Delsarte–Yudin bounds for 39 particles on the sphere S² with the logarithmic repulsion −ln r

N = 39 classical particles lie on the unit sphere in ℝ³, and r is the chord between two. The energy E sums −ln r over all 741 pairs, and E₀ is its minimum.

Bounds are rounded outwards (lower ones down, upper ones up). Gaps come from the printed bounds, and shares of the gap are rounded so that they add up.

With t = x·y = 1 − r²/2, a pair has f(t) = −½ ln(2 − 2t). The zonal polynomials of S² are P₁ = t, P₂ = (3t² − 1)/2, P₃ = (5t³ − 3t)/2, P₄ = (35t⁴ − 30t² + 3)/8, P₅ = (63t⁵ − 70t³ + 15t)/8, P₆ = (231t⁶ − 315t⁴ + 105t² − 5)/16, P₇ = (429t⁷ − 693t⁵ + 315t³ − 35t)/16, … By the addition theorem, each structure factor S_k = 1 + (2/39) Σ_pairs P_k(t) is a sum of squares. For h = Σ c_k P_k,
E = 760.5 c₀ − 19.5 h(1) + Σ_pairs (f − h) + 19.5 Σ_(k≥1) c_k S_k,
so E₀ ≥ 760.5 c₀ − 19.5 h(1) if h ≤ f and c₁, c₂, … ≥ 0.

Where should h touch f? The uniform moments are ⟨t^j⟩ = 0, 1/3, 0, 1/5, 0, 1/7, 0, 1/9, 0, … If S₁ to S_m vanished, a particle's 38 partners would have Σ t^j = 39⟨t^j⟩ − 1 = −1, 12, −1, 34/5, −1, 32/7, −1, 10/3, −1, … up to j = m. Rule m, the Gauss or Radau quadrature for these sums, puts w partners at each root t of a polynomial. As f's derivatives are nonnegative, its Hermite interpolant there is an h ≤ f. Each has c_k ≥ 0, and proves E₀ ≥ 19.5 Σ w f. The last column is the rule's own 1 + Σ w P_(m+1)(t), which no real configuration can make negative. The table skips some m, and its entries are calculated from the unrounded t and w.
m | polynomial | t (w) | f(t) | lower bound | S_(m+1)
1 | 38t + 1 | −1/38 (38) | −0.3596 | −266.5 | −18
2 | (t + 1)(37t − 11) | −1 (9.48), 11/37 (28.52) | −0.6931, −0.1702 | −222.8 | −19
3 | 35t² + 2t − 11 | −0.590 (18.92), 0.533 (19.08) | −0.5784, 0.03389 | −200.9 | −13
4 | (t + 1)(55t² − 18t − 11) | −1 (4.19), −0.313 (19.36), 0.640 (14.45) | −0.6931, −0.4826, 0.1640 | −192.64 | −13
7 | 805t⁴ + 140t³ − 630t² − 60t + 57 | −0.868 (6.44), −0.373 (12.1), 0.276 (12.23), 0.791 (7.23) | −0.6591, −0.5051, −0.1849, 0.4368 | −184.377 | −6.9
8 | (t + 1)(399t⁴ − 84t³ − 266t² + 36t + 19) | −1 (1.46), −0.739 (8.13), −0.220 (11.44), 0.362 (10.59), 0.807 (6.38) | −0.6931, −0.6232, −0.4461, −0.1216, 0.4769 | −183.866 | −5.7
9 | 294t⁵ + 105t⁴ − 280t³ − 70t² + 50t + 5 | −0.916 (4.14), −0.585 (8.44), −0.093 (10.28), 0.420 (9.25), 0.816 (5.88) | −0.6717, −0.5768, −0.3908, −0.07403, 0.5001 | −183.652 | −2.2
10 | (t + 1)(693t⁵ + 105t⁴ − 630t³ − 70t² + 105t + 5) | −1 (0.81), −0.849 (4.9), −0.510 (8.1), −0.047 (9.61), 0.436 (8.81), 0.818 (5.76) | −0.6931, −0.6538, −0.5526, −0.3694, −0.06039, 0.5051 | −183.616 | 3.6
At m = 11, 231t⁶ + 462t⁵ − 105t⁴ − 420t³ − 35t² + 70t + 5 has a root outside (−1, 1). Rule 10 has S₁₂ = 10, S₁₃ = −3.7, S₁₄ = −1.4, S₁₅ = 0.68, S₁₆ = 0.29.

For an explicit h of degree 7, round the nodes to −0.9, −0.9, −0.4, −0.4, 0.3, 0.3, 0.8, 0.8 (doubled where h is tangent). Calculated unrounded and shown to 6 decimals, f's divided differences are
order 0: −0.667501, −0.667501, −0.51481, −0.51481, −0.168236, −0.168236, 0.458145, 0.458145
order 1: 0.263158, 0.305382, 0.357143, 0.495105, 0.714286, 1.252763, 2.5
order 2: 0.084448, 0.103522, 0.197089, 0.313115, 1.076955, 2.494474
order 3: 0.03815, 0.077972, 0.165752, 0.636533, 2.835039
order 4: 0.033185, 0.07315, 0.392318, 1.832089
order 5: 0.033304, 0.187746, 1.199809
order 6: 0.090848, 0.595331
order 7: 0.296755
h = −0.667501 + 0.263158(t + 0.9) + 0.084448(t + 0.9)² + 0.03815(t + 0.9)²(t + 0.4) + 0.033185(t + 0.9)²(t + 0.4)² + 0.033304(t + 0.9)²(t + 0.4)²(t − 0.3) + 0.090848(t + 0.9)²(t + 0.4)²(t − 0.3)² + 0.296755(t + 0.9)²(t + 0.4)²(t − 0.3)²(t − 0.8)
= −0.348599 + 0.50207t + 0.288894t² + 0.155334t³ − 0.109883t⁴ + 0.019142t⁵ + 0.446954t⁶ + 0.296755t⁷
= −0.210427 + 0.702393 P₁ + 0.342641 P₂ + 0.196537 P₃ + 0.114194 P₄ + 0.063304 P₅ + 0.030958 P₆ + 0.011068 P₇.
Here f − h = (t + 0.9)²(t + 0.4)²(t − 0.3)²(t − 0.8)² f⁽⁸⁾(ξ)/40320 ≥ 0, h(1) = 1.250668 and E₀ ≥ −184.42.

Rule 10 violates S₁₃ ≥ 0. Linear programs go further, with h ≤ f proved in interval arithmetic.
degree | k > 10 held at S_k ≈ 0 | nearest shells t (w) with w ≥ 0.01, uncertified | lower bound | next S_k ≤ −0.002 (k ≤ 30) | seconds
13 | 13 | −0.039 (9.42), 0.438 (8.75), 0.818 (5.75) | −183.614 | S₁₄ = −5.1 | 0.08
14 | 13, 14 | −0.007 (8.3), 0.442 (8.56), 0.818 (5.73) | −183.6083 | S₁₅ = −4.7 | 0.09
15 | 13, 14, 15 | 0.086 (4.86), 0.45 (8.15), 0.819 (5.7) | −183.6024 | S₁₆ = −4.1 | 0.07
16 | 13, 14, 15, 16 | 0.212 (3.34), 0.463 (7.34), 0.819 (5.67) | −183.5969 | S₁₇ = −3.5 | 0.09
30 | 13, 14, 15, 16, 17, 18, 19, 22, 25, 26, 27, 28, 29 | 0.346 (4.86), 0.498 (4.71), 0.82 (5.61) | −183.5905 | – | 0.2

The best of 1000 numerical descents has, numerically, the point group D3h, 6 kinds of site (12 + 6 + 6 + 6 + 6 + 3) and the Delaunay coordinations 5 (×12), 6 (×27), with t from −0.998 to 0.848. Its verified energy gives −183.5905 ≤ E₀ ≤ −183.5092. Random positions average −143.12, so the correlation energy (the amount that the upper bound saves) is 40.39. Relative to the correlation energy, the gap is 205% at degree 1, 97% at 2, 43% at 3, 23% at 4, 2.1% at 7, 0.88% at 8, 0.35% at 9, 0.26% at 10, 0.26% at 13, 0.25% at 14, 0.23% at 15, 0.22% at 16 and 0.20% at 30.

Of the remaining gap of 0.0813, Σ (f − h) supplies 39.6% (all shares are uncertified, and from unrounded values). Here the trial's pairs are assigned to the relaxed optimum's nearest shell in t, for the first 7 of 12:
r | partners, relaxed | partners, trial | share of gap
0.600 | 5.61 | 5.69 | 38.7%
1.002 | 4.71 | 4.92 | 0.7%
1.144 | 4.86 | 4.92 | 0.2%
1.439 | 7.04 | 6.15 | under 0.1%
1.580 | 3.27 | 2.92 | under 0.1%
1.601 | 0.38 | 1.85 | under 0.1%
1.730 | 1.66 | 1.08 | under 0.1%
The S_k supply 60.4%, with 16.7% from those that the next table leaves out. Forbidding P_k at degree 30 adds the last column to the relative gap. A 0 means zero within the solvers' tolerance.
k | c_k | relaxed S_k | trial S_k | share of gap | loss
1 | 0.713 | 0 | 0 | 0% | 656%
2 | 0.357 | 0 | 3.4×10⁻⁵ | 0.3% | 176%
6 | 0.0476 | 0 | 0.0085 | 9.7% | 8.2%
8 | 0.0123 | 0 | 0.020 | 6.0% | 1.6%
9 | 0.00477 | 0 | 0.045 | 5.1% | 0.57%
10 | 0.00118 | 0 | 0.52 | 14.6% | 0.029%
11 | 0 | 5.9 | 5.6 | 0% | 0
12 | 0 | 4.0 | 2.9 | 0% | 0
13 | 0.000352 | 0 | 0.17 | 1.5% | 0.033%
14 | 0.000608 | 0 | 0.44 | 6.5% | 0.031%

No slack term can exceed the gap, so a ground state has every r ≥ 0.34 (by interval bounds on the last f − h; the trial's least is 0.551) and S₁ ≤ 0.0813/(19.5c₁) ≤ 0.0059, or |Σx| ≤ 0.48.